Young-diagram inequalities for an SU(4) strip with two sites, one triangle and one square per cell

For each n ∈ ℤ, the sites aₙ and bₙ have four states (colours), P swaps two sites, and

H = Σₙ [P(aₙ, bₙ) + P(aₙ, aₙ₊₁) + P(aₙ, aₙ₊₂) + 2 P(bₙ, bₙ₊₂)].

Bound the ground-state energy per cell, e, in exact rationals.

Bounds are rounded outwards (lower ones down, upper ones up), but values after ≈ are rounded to the nearest. The gap and percentages come from the printed bounds.

Averaged over n, let x = ⟨P(aₙ, bₙ)⟩, y = ⟨P(aₙ, aₙ₊₁)⟩, z = ⟨P(aₙ, aₙ₊₂)⟩ and u = ⟨P(bₙ, bₙ₊₂)⟩, so that e = x + y + z + 2u. A block here is two groups of sites, with one coupling inside each and one between them. The sum P(A) of all swaps in a group equals Σ(column − row) over the boxes of its Young diagram, which has at most four rows and is written by row lengths. The swaps across are P(A; B) = P(A ∪ B) − P(A) − P(B), and α⊗β → γ gives the diagrams of A, B and A ∪ B. A block's lowest level, averaged over its images under the lattice's symmetries, is a linear inequality on the means, and a linear program combines these.

Single bonds give x ≥ −1, y ≥ −1, z ≥ −1 and u ≥ −1, so e ≥ −1 − 1 − 1 − 2 = −5. Such blocks of three or four gain nothing in x, y, z and u alone.

Blocks of five sites:
- P(a₁, b₂, a₃, a₄; a₂) is least for [211]⊗[1] → [2111], at −5 + 2 = −3, so x + 2y + z ≥ −3 (the last optimum had −4).
- P(a₁, a₂, b₃, a₅; a₃) is least for [211]⊗[1] → [2111], at −5 + 2 = −3, so x + y + 2z ≥ −3 (was −4).
Then e = (1/3)x + (1/3)(x + 2y + z) + (1/3)(x + y + 2z) + 2u ≥ −1/3 − 1 − 1 − 2 = −13/3 ≈ −4.3333. An optimal point is x = −1, y = −2/3, z = −2/3, u = −1.

Blocks of six sites:
- P(a₁, a₂, b₃, a₄, a₅; a₃) is least for [221]⊗[1] → [2211], at −5 + 2 = −3, tied with [311]⊗[1] → [3111], so x + 2y + 2z ≥ −3 (was −11/3).
Then e = (1/2)x + (1/2)(x + 2y + 2z) + 2u ≥ −1/2 − 3/2 − 2 = −4. An optimal point is x = −1, y = −4/5, z = −1/5, u = −1.

Bring in the uncoupled p = ⟨P(aₙ, bₙ₊₂) + P(bₙ, aₙ₊₂)⟩/2, which must cancel in the end:
- 2P(b₁, a₃; b₃) − P(b₁, a₃) is least for [11]⊗[1] → [111], at 2(−3 + 1) − (−1) = −3, tied with [2]⊗[1] → [21], so 2x + 2u − p ≥ −3.
- P(b₁, a₃, a₅, b₅; b₃) is least for [211]⊗[1] → [2111], at −5 + 2 = −3, so x + 2u + p ≥ −3.
Then e = (1/2)(x + 2y + 2z) + (1/6)(2x + 2u − p) + (1/6)(x + 2u + p) + (4/3)u ≥ −3/2 − 1/2 − 1/2 − 4/3 = −23/6 ≈ −3.8333. An optimal point is x = −2/3, y = −5/6, z = −1/3, u = −1, p = −1/3.

Bring in the uncoupled q = ⟨P(bₙ, bₙ₊₄)⟩, which must cancel in the end:
- 2P(b₁, b₃, a₅; a₃, b₅) − P(a₃, b₅) is least for [111]⊗[2] → [2111], at 2(−5 + 3 − 1) − 1 = −7, tied with [21]⊗[11] → [2111] and [21]⊗[2] → [221], so 4x + 2z + 2u + p + 2q ≥ −7.
- 3P(b₁, a₃, b₅; b₃) − P(b₁, a₃, b₅) is least for [111]⊗[1] → [1111], at 3(−6 + 3) − (−3) = −6, tied with [21]⊗[1] → [211] and [3]⊗[1] → [31], so 3x + 6u − 2p − q ≥ −6.
- 2P(a₁, a₃; a₂) − P(a₁, a₃) is least for [11]⊗[1] → [111], at 2(−3 + 1) − (−1) = −3, tied with [2]⊗[1] → [21], so 4y − z ≥ −3.
- 2P(b₁, b₅; b₃) − P(b₁, b₅) is least for [11]⊗[1] → [111], at 2(−3 + 1) − (−1) = −3, tied with [2]⊗[1] → [21], so 4u − q ≥ −3.
Then e = (39/94)(x + 2y + 2z) + (5/47)(4x + 2z + 2u + p + 2q) + (5/94)(3x + 6u − 2p − q) + (2/47)(4y − z) + (39/47)u + (15/94)(4u − q) ≥ −117/94 − 35/47 − 15/47 − 6/47 − 39/47 − 45/94 = −176/47 ≈ −3.7447. An optimal point is x = −23/47, y = −40/47, z = −19/47, u = −1, p = −11/47, q = −1.

All two-group blocks of up to six among nine consecutive sites (ordered a₁, b₁, a₂, …), with 13 unknowns, give e ≥ −48/13 ≈ −3.6923 from 8 inequalities, a separate certificate that is not printed. The uncoupled p and q were picked with hindsight, by trying subsets of the means in this program's certificate.

From above, take products of antisymmetrized blocks. A swap is −1 inside one, and between blocks its mean is the chance of equal colours. Periods of 1, 2, 3 and 4 cells were searched.
- Single sites, repeated every three cells: give colour 1 to a₁, b₂, colour 2 to b₁, a₂, colour 3 to a₃ and colour 4 to b₃. Then x = 0, y = 0, z = 0 and u = 0, so e ≤ 0.
- Pairs, repeated every three cells: antisymmetrize a₂a₃ in colours {1, 2} and b₃b₅ in colours {3, 4}; give colour 1 to b₁ and colour 3 to a₁. Then x = 0, y = (2×0 − 1)/3 = −1/3, z = (2×0 + 1/2)/3 = 1/6 and u = (2×0 − 1)/3 = −1/3, so e ≤ −5/6 ≈ −0.8333.
- Up to four sites, repeated every four cells: antisymmetrize a₁b₁a₃b₃ in a singlet and a₂b₂a₄b₄ in a singlet. Then x = −1, y = 1/4, z = (−2×1 + 2×1/4)/4 = −3/8 and u = (−2×1 + 2×1/4)/4 = −3/8, so e ≤ −15/8 = −1.875.

Numerically, weighted clusters of 8 sites certify e ≥ −4.028 (1 s), and a matrix-product state of bond dimension 32 certifies e ≤ −2.013 (17 s). The gap between the rational bounds −48/13 (from all two-group blocks) and −15/8 is 1.82, about 56% of the best upper bound's depth below the infinite-temperature energy of 1.25.

The matrix-product state has x = −0.329, y = −0.428, z = −0.213, u = −0.522, p = 0.200 and q = 0.172 (uncertified).